Bounds from concavity in the Hubbard model on a chain with triangles and five sites per cell at n = 4/5

Spin-½ electrons move on an infinite one-dimensional lattice with sites A, B, C, D and E in each cell. Each cell's bonds, with the far end's cell offset in brackets, are of four types:
  α: A–D, C–D
  β: B–D
  γ: B–E, E–B(1)
  δ: D–E, E–D(1)
Coordination numbers are 1 for A and C, 3 for B, 5 for D, and 4 for E.

  H = −Σ_bonds t T_ij + Σ_sites U d_i,

with T_ij = Σ_σ (c†_iσ c_jσ + h.c.), n_i = n_i↑ + n_i↓ and d_i = n_i↑ n_i↓. Here t = 1 and U = 2. There are n = 4/5 electrons per site, or 4 per cell, and e is the ground-state energy per site. What do energy bounds at other values of U prove about w = ⟨∂H/∂U⟩ per site, in any ground state at U = 2?

Bounds on e and w are rounded outwards (lower ones down, upper ones up). Gaps come from the printed numbers.

Here w = 0.4⟨d_i on A and C⟩ + 0.2⟨d_i on B⟩ + 0.2⟨d_i on D⟩ + 0.2⟨d_i on E⟩, averaged over equivalent terms. The ground state at U = 2 is a trial state at any other U, so e(U) ≤ e(2) + (U − 2)w. A lower bound at a larger U therefore limits w from below, and one at a smaller U from above.

Lower bounds come from Anderson's argument. In a symmetry-averaged state equivalent terms have equal means, so one cell of H − μ Σ n_i has the same mean as any cluster operator h with the same total coefficient for each type of term. That mean is at least the lowest level of h over all particle numbers. The equivalent sites are A ~ C. The coefficients are optimized on the sites A0 B0 D0 E0, and then on B0 D0 E0 A1 B1 C1 D1 E1, there with T_ij and S_i·S_j allowed on further pairs (S_i the spin at i), in 8 s a point. Sites are named by position, so B1 is site B of cell 1. Upper bounds are from matrix-product states of bond dimension up to 56. The gap between the two is given relative to the energy that the upper bound gains over uncorrelated sites, filled at random so as to minimize just the on-site terms. These have energy 0.

At U = 2, with sites numbered from 1 as listed, the coefficients on four sites, at μ = 0.42, round to
  h = −2 T_13 − T_23 − 2 T_24 − 2 T_34 + 4 d_1 + 2 d_2 + 2 d_3 + 2 d_4 − 0.84 n_1 − 0.42 n_2 − 0.42 n_3 − 0.42 n_4.
With 0, 1, 2, … electrons the lowest levels are about 0.00, −4.21, −7.91, −9.016, −9.013, −6.54, −3.40, 0.82, 5.80. The proved minimum gives e ≥ [−9.0162 + 0.42 × 4]/5 ≥ −1.468.

At U = 4, the coefficients on four sites, at μ = 1.19, round to
  h = −2 T_13 − T_23 − 2 T_24 − 2 T_34 + 8 d_1 + 4 d_2 + 4 d_3 + 4 d_4 − 2.38 n_1 − 1.19 n_2 − 1.19 n_3 − 1.19 n_4.
The levels are about 0.00, −5.10, −9.37, −11.322, −11.316, −8.34, −4.15, 1.20, 8.10. The proved minimum gives e ≥ [−11.3217 + 1.19 × 4]/5 ≥ −1.313.

The table's other lower bounds, including all those on 8 sites, come from separate certificates that are not shown. Unless stated otherwise, what follows uses the better lower bound in each row.
U | lower bound, 4 sites | lower bound, 8 sites | upper bound | gap
0 | −1.704 | −1.338 | – | –
0.5 | −1.635 | −1.264 | – | –
1 | −1.573 | −1.202 | −1.132 | 6.2%
1.5 | −1.518 | −1.149 | – | –
2 | −1.468 | −1.105 | −1.036 | 6.7%
3 | −1.382 | −1.032 | – | –
4 | −1.313 | −0.975 | −0.909 | 7.3%
6 | −1.207 | −0.892 | – | –
8 | −1.131 | −0.836 | – | –

The chords from U = 2 are:
  to 0: w ≤ (−1.036 + 1.338)/2 ≤ 0.151
  to 0.5: w ≤ (−1.036 + 1.264)/1.5 ≤ 0.152
  to 1: w ≤ (−1.036 + 1.202) ≤ 0.166
  to 1.5: w ≤ (−1.036 + 1.149)/0.5 ≤ 0.226
  to 3: w ≥ (−1.032 + 1.036) ≥ 0.004
  to 4: w ≥ (−0.975 + 1.036)/2 ≥ 0.030
  to 6: w ≥ (−0.892 + 1.036)/4 ≥ 0.036
  to 8: w ≥ (−0.836 + 1.036)/6 ≥ 0.033
So 0.036 ≤ w ≤ 0.151, from U = 6 and 0. The trial state has 0.082 (uncertified). With four sites the range is −0.016 to 0.334. The short chord to 3 is not the best, and over so small a step the gap 0.069 amounts to 0.069 in w.

At U = 1 the best chords go to 4 and 0: w ≥ (−0.975 + 1.132)/3 ≥ 0.052 and w ≤ (−1.132 + 1.338) ≤ 0.206, against 0.113 in the trial state.
At U = 4 the best chords go to 8 and 1.5: w ≥ (−0.836 + 0.909)/4 ≥ 0.018 and w ≤ (−0.909 + 1.149)/2.5 ≤ 0.096, against 0.049 in the trial state.
These two ranges overlap, so they do not prove that w changes at all. Concavity also fills in the table: e(2.5) is at least the average of −1.105 and −1.032, so at least −1.069, and at most −1.036 + 0.5 × (0.151) ≤ −0.960.